C₅²⁹⁺ as a regular pentagon: a lower bound from the local energy of a combination of Slater functions

An electron moves around these fixed nuclei, with positions (x, y, z) in bohr:
  1: charge 6 at (0.595, 0, 0)
  2: charge 6 at (0.184, 0.566, 0)
  3: charge 6 at (−0.482, 0.35, 0)
  4: charge 6 at (−0.482, −0.35, 0)
  5: charge 6 at (0.184, −0.566, 0)
E is the ground-state energy. In atomic units, without the constant repulsion between the nuclei, H = −∇²/2 + V, where V is the sum over the nuclei of −(charge)/(distance from the nucleus). Write Δ for ∇².
A variational calculation with many Gaussians gives E ≈ −49.29 (computed). The task is to prove a lower bound without a basis set.

Terms that are alike share a coefficient, and are written as sums:
  Σ is over all the nuclei
  Σ_K is over the pairs (1, 2), (1, 5), (2, 3), (3, 4) and (4, 5), 0.70 apart
Inside a sum, a is the electron's distance from the first nucleus and b from the second. So |∇a| = 1 and Δa = 2/a, and c = ∇a·∇b is the cosine of the angle between the directions to the two nuclei. Also r² = x² + y² + z².

For a positive function P, which may have cusps but no kink across a surface, the local energy of φ = P is
  W = Hφ/φ = V − ΔP/(2P).
For any state ψ, integration by parts gives ⟨ψ|H − W|ψ⟩ = ∫|∇ψ − ψ∇φ/φ|²/2 ≥ 0, so E ≥ inf W (Barta's inequality). If P is a linear combination of fixed functions, W ≥ a given bound is one linear constraint on the coefficients for each point, so the best bound comes from linear programs, and needs no integrals. Only a few constraints are active. Adding a multiple of f to P changes W at the rate ((V − W)f − Δf/2)/P. The sum of these rates, weighted by the active constraints' Lagrange multipliers, is the rate at which the best bound starts to change, so it gives the coefficient's sign. The exception is an f that outgrows P far away, as a negative coefficient would then make P negative. Limits are for ε → 0⁺. Where W diverges, the constraint is that its leading coefficient is not negative, and the rates are those of that coefficient. The rates use the printed coefficients. Multipliers and optimized values are only computed. The multipliers add up to 1, apart from those where W diverges, and negligible ones are left out. “Proved” means that P > 0 and W ≥ the bound were verified for all configurations by interval arithmetic on boxes, with 1/r as a coordinate far away, and with each pole bounded through its coefficient. Proved bounds are rounded down, and the gaps and their percentages come from the bounds and E as printed.

Far away, W tends to −k²/2 if P falls off as exp(−kr), so the bound can only approach E if k ≤ √(−2E) ≈ 9.93. Start with equal orbitals on all the nuclei, P = Σ(exp(−8.9a)). At a nucleus, W has a pole with coefficient 8.9/P minus the charge. For one nucleus of each kind:
  nucleus 1: P ≈ 1.004, coefficient 2.865
No pole is negative, and E ≥ −76 is proved, which leaves a gap of 27 to the computed E. W is lowest at (0, 0, 0), 0.60 from nuclei 1, 2, 3, 4 and 5, which is constraint (1).

Each new term comes from a scan of simple ones, with exponents and constants sized from the variational calculation. Every candidate in turn is added, with all the coefficients roughly optimized, and is set aside if that fails or makes them very large. One of the rest is picked by how close its bound comes to the computed E, with a penalty for a long formula. The other candidates shown are sampled afterwards, favouring those that gain, but leaving out any that beat it or nearly tie. Pairs of the candidates shown are tried too, though some may be skipped. A pair is kept only if it looks clearly better than those tried that include the term picked and have no tiny coefficient. The search also tries dropping a term that it added earlier. These tries are reported only when they are adopted.

Round 1. About 35 candidates are tried for a term βf, including these:
  f = Σ_K(exp(−8.9a − 4.45b) + exp(−4.45a − 8.9b)), Δf = Σ_K((−17.8/a − 8.9/b + 19.8025(5 + 4c)) exp(−8.9a − 4.45b) + (−8.9/a − 17.8/b + 19.8025(5 + 4c)) exp(−4.45a − 8.9b)).
  f = exp(−8.9√(0.2 + r²)), Δf = (79.21r²/(0.2 + r²) + 8.9r²/((0.2 + r²)√(0.2 + r²)) − 26.7/√(0.2 + r²)) exp(−8.9√(0.2 + r²)).
  f = Σ_K(b exp(−8.9a) + a exp(−8.9b)), Δf = Σ_K((2/b − 17.8b/a + 79.21b − 17.8c) exp(−8.9a) + (2/a − 17.8a/b + 79.21a − 17.8c) exp(−8.9b)). It outgrows P far away, so β ≥ 0.
  f = Σ_K(exp(−8.9b)/(1 + a) + exp(−8.9a)/(1 + b)), Δf = Σ_K((−17.8/(a(1 + b)) + 79.21/(1 + b) − 2/(b(1 + b)²) + 17.8c/(1 + b)² + 2/(1 + b)³) exp(−8.9a) + (−17.8/(b(1 + a)) + 79.21/(1 + a) − 2/(a(1 + a)²) + 17.8c/(1 + a)² + 2/(1 + a)³) exp(−8.9b)).
  f = Σ_K(exp(−7.5a − 7.5b)), Δf = Σ_K((−15/a − 15/b + 112.5(1 + c)) exp(−7.5a − 7.5b)).
  f = Σ_K((a + b) exp(−4.45a − 4.45b)), Δf = Σ_K((2/a − 8.9(a + b)/a + 2/b − 8.9(a + b)/b − 17.8(1 + c) + 39.605(1 + c)(a + b)) exp(−4.45a − 4.45b)). It outgrows P far away, so β ≥ 0.
With all the coefficients optimized again:
  f | rate at (1) | best β | bound
  Σ_K(exp(−8.9a − 4.45b) + exp(−4.45a − 8.9b)) | −2.1 | −0.57 | −73.8
  exp(−8.9√(0.2 + r²)) | 41 | 74 | −63.2
  Σ_K(b exp(−8.9a) + a exp(−8.9b)) | 2.1 | 1.8 | −73.8
  Σ_K(exp(−8.9b)/(1 + a) + exp(−8.9a)/(1 + b)) | −1.3 | −0.45 | −73.7
  Σ_K(exp(−7.5a − 7.5b)) | −0.63 | −1.6 | −74.0
  Σ_K((a + b) exp(−4.45a − 4.45b)) | 25 | 14 | −55.6
Keep Σ_K((a + b) exp(−4.45a − 4.45b)), so that P = Σ(exp(−8.9a)) + β Σ_K((a + b) exp(−4.45a − 4.45b)).
With β = 14, E ≥ −55.6 is proved, which leaves a gap of 6.3.

Round 2. About 35 candidates are tried for a term γf, including these:
  f = Σ_K(exp(−7.5a − 7.5b)).
  f = Σ_K((a² − b²) exp(−15a) + (b² − a²) exp(−15b)), Δf = Σ_K((−90a + 30b²/a + 225a² − 225b² + 60bc) exp(−15a) + (30a²/b − 90b − 225a² + 60ac + 225b²) exp(−15b)).
  f = exp(−8.9√(0.2 + r²)).
  f = Σ(a exp(−8.9a)), Δf = Σ((2/a − 35.6 + 79.21a) exp(−8.9a)).
  f = Σ_K((a + b)² exp(−4.45a − 4.45b)), Δf = Σ_K((4(a + b)/a − 8.9(a + b)²/a + 4(a + b)/b − 8.9(a + b)²/b + 4(1 + c) − 35.6(1 + c)(a + b) + 39.605(1 + c)(a + b)²) exp(−4.45a − 4.45b)). It outgrows P far away, so γ ≥ 0.
  f = Σ_K(exp(−4.45a − 4.45b)/(a + b)), Δf = Σ_K((−8.9/(a(a + b)) − 8.9/(b(a + b)) + 39.605(1 + c)/(a + b) − 2/(a(a + b)²) − 2/(b(a + b)²) + 17.8(1 + c)/(a + b)² + 4(1 + c)/(a + b)³) exp(−4.45a − 4.45b)).
With all the coefficients optimized again:
  f | best γ | bound
  Σ_K(exp(−7.5a − 7.5b)) | −12 | −54.9
  Σ_K((a² − b²) exp(−15a) + (b² − a²) exp(−15b)) | −0.19 | −55.5
  exp(−8.9√(0.2 + r²)) | 2.1 | −52.6
  Σ(a exp(−8.9a)) | −2.2 | −54.9
  Σ_K((a + b)² exp(−4.45a − 4.45b)) | 3.6 | −53.9
  Σ_K(exp(−4.45a − 4.45b)/(a + b)) | −1.4 | −54.6
Keep exp(−8.9√(0.2 + r²)), so that P = Σ(exp(−8.9a)) + β Σ_K((a + b) exp(−4.45a − 4.45b)) + γ exp(−8.9√(0.2 + r²)).
With γ = 2 and β = 8, E ≥ −52.7 is proved, which leaves a gap of 3.4.
At the optimum, the active constraints are:
  (1) (0.45, 0, 0), 0.15 from nucleus 1: multiplier 0.89
  (2) (0, 0, 0.28), 0.66 from nuclei 1, 2, 3, 4 and 5: multiplier 0.11

Round 3. So far k = 8.9. Try other values in P = Σ(exp(−ka)) + β Σ_K((a + b) exp(−0.5ka − 0.5kb)) + γ exp(−k√(0.2 + r²)), optimizing the coefficients for each:
  k = 7.1: −53.82
  k = 7.9: −53.37
  k = 8.6: −52.83
  k = 8.9: −52.58
  k = 9.3: −52.57
  k = 9.9: −55.58
Keep k = 9.3, so that P = Σ(exp(−9.3a)) + β Σ_K((a + b) exp(−4.65a − 4.65b)) + γ exp(−9.3√(0.2 + r²)).
With γ = 9 and β = 12, E ≥ −52.7 is proved, which leaves a gap of 3.4.
At the optimum, the active constraints are:
  (1) (0.46, 0, 0), 0.14 from nucleus 1: multiplier 0.55
  (2) (0, 0, 0.57), 0.82 from nuclei 1, 2, 3, 4 and 5: multiplier 0.45

Round 4. About 30 candidates are tried for a term δf, including these:
  f = Σ_K(exp(−4.65a − 4.65b)), Δf = Σ_K((−9.3/a − 9.3/b + 43.245(1 + c)) exp(−4.65a − 4.65b)).
  f = Σ(a² exp(−15a)), Δf = Σ((6 − 90a + 225a²) exp(−15a)).
  f = Σ_K((a² − b²) exp(−15a) + (b² − a²) exp(−15b)).
  f = Σ(a² exp(−9.3a)), Δf = Σ((6 − 55.8a + 86.49a²) exp(−9.3a)). It outgrows P far away, so δ ≥ 0.
  f = Σ_K(ab exp(−4.65a − 4.65b)), Δf = Σ_K((2a/b + 2b/a − 9.3a(2 + c) − 9.3b(2 + c) + 2c + 43.245ab(1 + c)) exp(−4.65a − 4.65b)). It outgrows P far away, so δ ≥ 0.
  f = z² exp(−15√(0.05 + r²)), Δf = (2 + 225r²z²/(0.05 + r²) + 15r²z²/((0.05 + r²)√(0.05 + r²)) − 105z²/√(0.05 + r²)) exp(−15√(0.05 + r²)).
  f = Σ_K(b exp(−9.3a) + a exp(−9.3b)), Δf = Σ_K((2/b − 18.6b/a + 86.49b − 18.6c) exp(−9.3a) + (2/a − 18.6a/b + 86.49a − 18.6c) exp(−9.3b)).
With all the coefficients optimized again:
  f | rates at (1), (2) | weighted sum | best δ | bound
  Σ_K(exp(−4.65a − 4.65b)) | 0.39, −0.32 | 0.071 | no gain (meaning under about 1% of what is left to gain)
  Σ(a² exp(−15a)) | 0.088, −0.011 | 0.043 | 13 | −52.2
  Σ_K((a² − b²) exp(−15a) + (b² − a²) exp(−15b)) | 6.6, 0.0064 | 3.6 | 0.16 | −52.1
  Σ(a² exp(−9.3a)) | −0.23, 0.062 | −0.099 | no gain
  Σ_K(ab exp(−4.65a − 4.65b)) | −0.151, 0.176 | −0.0039 | no gain
  z² exp(−15√(0.05 + r²)) | −0.00054, −0.0052 | −0.0026 | −23 | −52.5
  Σ_K(b exp(−9.3a) + a exp(−9.3b)) | −3.0, −0.66 | −1.9 | −0.084 | −52.4
Keep Σ_K((a² − b²) exp(−15a) + (b² − a²) exp(−15b)), so that P = Σ(exp(−9.3a)) + β Σ_K((a + b) exp(−4.65a − 4.65b)) + γ exp(−9.3√(0.2 + r²)) + δ Σ_K((a² − b²) exp(−15a) + (b² − a²) exp(−15b)).
With δ = 0.16, γ = 16 and β = 11, E ≥ −52.2 is proved, which leaves a gap of 2.9.
At the optimum, the active constraints are:
  (1) (0, 0, 0.68), 0.90 from nuclei 1, 2, 3, 4 and 5: multiplier 0.73
  (2) (0.44, 0, 0), 0.16 from nucleus 1: multiplier 0.27
  (3) (0.595 + ε, 0, 0), on nucleus 1: the coefficient of 1/ε in W, multiplier 0.27

Round 5. About 30 candidates are tried for a term ηf, including these:
  f = r² exp(−9.3√(0.2 + r²)), Δf = (6 + 86.49r⁴/(0.2 + r²) + 9.3r⁴/((0.2 + r²)√(0.2 + r²)) − 65.1r²/√(0.2 + r²)) exp(−9.3√(0.2 + r²)). It outgrows P far away, so η ≥ 0.
  f = z² exp(−15√(0.05 + r²)).
  f = Σ(a² exp(−9.3a)). It outgrows P far away, so η ≥ 0.
  f = Σ_K(ab exp(−4.65a − 4.65b)). It outgrows P far away, so η ≥ 0.
  f = r² exp(−9.3√(0.05 + r²)), Δf = (6 + 86.49r⁴/(0.05 + r²) + 9.3r⁴/((0.05 + r²)√(0.05 + r²)) − 65.1r²/√(0.05 + r²)) exp(−9.3√(0.05 + r²)). It outgrows P far away, so η ≥ 0.
With all the coefficients optimized again:
  f | rates at (1), (2), (3) | weighted sum | best η | bound
  r² exp(−9.3√(0.2 + r²)) | 0.14, −0.0049, −0.0014 | 0.10 | 16 | −51.30
  z² exp(−15√(0.05 + r²)) | −0.0066, −0.00080, 0 | −0.0050 | −51 | −51.86
  Σ(a² exp(−9.3a)) | 0.084, −0.13, −0.0063 | 0.025 | 1.7 | −52.10
  Σ_K(ab exp(−4.65a − 4.65b)) | 0.19, −0.10, −0.038 | 0.10 | 3.7 | −51.91
  r² exp(−9.3√(0.05 + r²)) | 0.25, −0.024, −0.0040 | 0.17 | 4.3 | −51.43
Keep r² exp(−9.3√(0.2 + r²)), so that P = Σ(exp(−9.3a)) + β Σ_K((a + b) exp(−4.65a − 4.65b)) + γ exp(−9.3√(0.2 + r²)) + δ Σ_K((a² − b²) exp(−15a) + (b² − a²) exp(−15b)) + ηr² exp(−9.3√(0.2 + r²)).
With η = 16, δ = 0.17, γ = 5 and β = 11, E ≥ −51.4 is proved, which leaves a gap of 2.1.
The search went further, but those steps are left out, as each gained little or was not proved.

In all, P = Σ(exp(−9.3a)) + 11 Σ_K((a + b) exp(−4.65a − 4.65b)) + 5 exp(−9.3√(0.2 + r²)) + 0.17 Σ_K((a² − b²) exp(−15a) + (b² − a²) exp(−15b)) + 16r² exp(−9.3√(0.2 + r²))
gives E ≥ −51.4. The gap is 4.3% of the binding energy, −E.